Bottom of the lowest band, from local energies, in an orthorhombic lattice with space group Pnna

A particle in the infinite continuum has H = −∇² + V, where

V = −1.5 C₁ − C₂ − 2 C₃
C₁ = sin x sin z
C₂ = cos y cos z
C₃ = cos x sin y sin z

The coordinates are the phases bᵢ·r of the cell's reciprocal basis, so ∇² = ∂x² + 1.5∂y² + 2∂z², with energies in units of ħ²b₁²/2m. Reciprocal vectors G = (h, j, l) have integer entries, and |G|² = h² + 1.5j² + 2l². Bound the least energy E₀, which is measured from V's mean.

Bounds are rounded outwards (lower ones down, upper ones up). Percentages come from the printed numbers.

Term by term V ≥ −(1.5×1 + 1×1 + 2×1) = −4.5, and subdividing the cell proves V ≥ v = −2.51. To improve on E₀ ≥ −2.51, write H = (∇ + ∇S)†·(∇ + ∇S) + ε, with S real and periodic. Here ε = V + ∇²S − |∇S|² is the local energy of exp(−S). The first term is nonnegative and annihilates exp(−S), so min ε ≤ E₀ ≤ max ε (Barta).

Build S from C₁, C₂ and C₃. Each symmetrized wave C below has −∇²C = tC, so its coefficient in ∇Cᵢ·∇Cⱼ is that in CᵢCⱼ times (tᵢ + tⱼ − t)/2.

wave | t | size at most
C₁ | 3 | 1
C₂ | 3.5 | 1
C₃ | 4.5 | 1
C₄ = cos 2x | 4 | 1
C₅ = sin 2x sin y | 5.5 | 1
C₆ = cos 2y | 6 | 1
C₇ = cos 2z | 8 | 1
C₈ = cos 2x cos 2y | 10 | 1
C₉ = sin x cos y sin 2z | 10.5 | 1
C₁₀ = cos 2x cos 2z | 12 | 1
C₁₁ = sin 2x sin y cos 2z | 13.5 | 1
C₁₂ = cos 2y cos 2z | 14 | 1
C₁₃ = cos x sin 2y sin 2z | 15 | 1
C₁₄ = cos 2x cos 2y cos 2z | 18 | 1

C₁² = 1/4 − (1/4) C₄ − (1/4) C₇ + (1/4) C₁₀, so |∇C₁|² = 3/4 − (1/4) C₄ + (1/4) C₇ − (3/4) C₁₀
C₁C₂ = (1/2) C₉, so ∇C₁·∇C₂ = −C₉
C₁C₃ = (1/4) C₅ − (1/4) C₁₁, so ∇C₁·∇C₃ = (1/4) C₅ + (3/4) C₁₁
C₂² = 1/4 + (1/4) C₆ + (1/4) C₇ + (1/4) C₁₂, so |∇C₂|² = 7/8 + (1/8) C₆ − (1/8) C₇ − (7/8) C₁₂
C₂C₃ = (1/4) C₁₃, so ∇C₂·∇C₃ = −(7/8) C₁₃
C₃² = 1/8 + (1/8) C₄ − (1/8) C₆ − (1/8) C₇ − (1/8) C₈ − (1/8) C₁₀ + (1/8) C₁₂ + (1/8) C₁₄, so |∇C₃|² = 9/16 + (5/16) C₄ − (3/16) C₆ − (1/16) C₇ + (1/16) C₈ + (3/16) C₁₀ − (5/16) C₁₂ − (9/16) C₁₄

For S = s₁C₁ + s₂C₂ + s₃C₃, ε has mean −0.75 s₁² − 0.875 s₂² − 0.5625 s₃², and its terms include C₁ times −1.5 − 3 s₁, C₂ times −1 − 3.5 s₂ and C₃ times −2 − 4.5 s₃.

The coefficients −0.5, −2/7 and −4/9 would make ∇²S cancel V. Tuned for a term-by-term estimate, S = −0.49 C₁ − 0.28 C₂ − 0.44 C₃ gives
ε = −0.357575 − 0.03 C₁ − 0.02 C₂ − 0.02 C₃ − 0.000475 C₄ − 0.1078 C₅ + 0.0265 C₆ − 0.038125 C₇ − 0.0121 C₈ + 0.2744 C₉ + 0.143775 C₁₀ − 0.3234 C₁₁ + 0.1291 C₁₂ + 0.2156 C₁₃ + 0.1089 C₁₄.
The waves add up to at most 1.4502 in size, so E₀ ≥ −1.808.

Tuned for the true minimum, S = −0.32 C₁ − 0.19 C₂ − 0.4 C₃ gives
ε = −0.1983875 − 0.54 C₁ − 0.335 C₂ − 0.2 C₃ − 0.0244 C₄ − 0.064 C₅ + 0.0254875 C₆ − 0.0110875 C₇ − 0.01 C₈ + 0.1216 C₉ + 0.0468 C₁₀ − 0.192 C₁₁ + 0.0815875 C₁₂ + 0.133 C₁₃ + 0.09 C₁₄.
At (π/2, π/2, π/2), ε ≈ −0.700, and subdivision proves −0.703 ≤ ε ≤ 0.64 everywhere.

Since min ε is concave in S, it can be maximized numerically, and then proved by subdivision. The listed waves join S in order of their terms' sizes in the last ε above. The shortfall is measured from the upper end of −0.3507 ≤ E₀ ≤ −0.3506, which Ritz's method and a Schur complement give in 561 fully symmetric functions (the ground state is positive, so it has that symmetry).

waves in S | rounded coefficients of C₁, C₂, C₃ | E₀ ≥ | relative shortfall | time
C₁, C₂ and C₃ | −0.32, −0.20, −0.40 | −0.701 | 99.9% | 0.1 s
+ C₁₁, C₁₃ | −0.40, −0.22, −0.41 | −0.568 | 62% | 0.3 s
+ C₉, C₁₂, C₁₄ | −0.41, −0.24, −0.45 | −0.509 | 45% | 1.3 s
+ C₄, C₅, C₆, C₇, C₈, C₁₀ | −0.46, −0.26, −0.42 | −0.406 | 16% | 0.6 s
+ 14 more from the previous row's ε | −0.48, −0.27, −0.43 | −0.366 | 4.4% | 0.97 s

Second-order perturbation theory gives −1.5²×(1/4)/3 − 1²×(1/4)/3.5 − 2²×(1/8)/4.5 ≈ −0.3700, which is provably too low, by about 5.5% of |E₀|.

Scale V by λ, and compare the first row's bound and relative shortfall with those of the Schur complement on the 5 functions of least t, which lowers λV among the rest to a floor proved afresh for each λ. Barta's bounds use the unrounded coefficients.

λ | E₀ at most | floor of λV | rounded coefficients in S | Barta | Schur
0.25 | −0.0230422 | −0.626 | −0.11, −0.068, −0.11 | −0.0599 (160%) | −0.0230485 (0.027%)
1 | −0.3506 | −2.51 | −0.32, −0.20, −0.40 | −0.701 (99.9%) | −0.3578 (2.1%)
4 | −3.88 | −10.1 | −0.72, −0.41, −1.1 | −5.30 (37%) | −6.62 (71%)
16 | −26.1 | −40.1 | −1.6, −0.84, −2.4 | −29.3 (12%) | −43.3 (66%)

Barta's bound is the higher only at λ = 4 and 16.